A Delsarte–Yudin test of the axes through the tensor product of simplices with 3, 3 and 4 vertices as a ground state of −r on ℝP¹¹

N = 36 undirected axes in ℝ¹² act as classical particles. Two at an angle θ have the distance r = sin θ. The energy E sums −r over all 630 pairs, and E₀ is its minimum. The candidate is the axes through the tensor products of unit vectors to the vertices of regular simplices of 3, 3 and 4 points.

Bounds are rounded outwards (lower ones down, upper ones up). Unlike other decimals, differences from a bound (also as percentages) use its printed value.

Inner products multiply. Changing a factor contributes −1/2, −1/2 and −1/3 respectively, in 2, 2 and 3 ways. For axes these inner products are squared.

With t = cos²θ, a pair has f(t) = −(1 − t)^(1/2). The zonal polynomials of ℝP¹¹ are P₁ = (12t − 1)/11, P₂ = (224t² − 84t + 3)/143, P₃ = (384t³ − 288t² + 48t − 1)/143, … Decimals are calculated from unrounded values, and then rounded.
t | partners n | f | P₁ | P₂ | P₃
1/144 | 12 | −0.9965217 | −1/12 | 11/648 | −37/7776
1/36 | 12 | −0.9860133 | −2/33 | 68/11583 | 29/34749
1/16 | 4 | −0.9682458 | −1/44 | −1/104 | 31/4576
1/9 | 3 | −0.942809 | 1/33 | −289/11583 | 317/34749
1/4 | 4 | −0.8660254 | 2/11 | −4/143 | −1/143
So E/N = ½ Σ n f = −16.97797. The candidate's structure factors S_k = 1 + Σ n P_k are S₁ = 0, S₂ = 150/143, S₃ = 2521/2574, so it's a 1-design. Any configuration's S_k are sums of squares, and for h = Σ c_k P_k,
2E/N = 36c₀ − h(1) + Σ n (f − h) + Σ_(k≥1) c_k S_k.
A bound needs h ≤ f and c₁, c₂, … ≥ 0.

With S₁ = 0 the 35 partners have the mean t = 2/35, so Jensen's inequality suggests a tangent there. At t = 2/35, f = −0.9710083 and f′ = 0.5149287, so the tangent is h = −0.9575221 + 0.4720179 P₁. The slack f − h = (t − 2/35)² f⁽²⁾(ξ)/2 is nonnegative, like every derivative of f. Hence E₀/N ≥ (36c₀ − h(1))/2 ≈ (36 × (−0.9575221) − (−0.4855042))/2, and
−16.9927 ≤ E₀/N ≤ −16.9779.

These bounds differ by 0.0148, which is 5.8% of the 0.255 saved over random positions. Of the slack, 13.7% comes from t = 1/144, 4.7% from t = 1/36, 0.1% from t = 1/16, 4.2% from t = 1/9 and 77.3% from t = 1/4. The candidate is not a ground state: numerical descent reaches a verified E/N ≤ −16.9915, which is below the candidate's E/N by 0.0135, or 91% of the gap. So −16.9927 ≤ E₀/N ≤ −16.9915.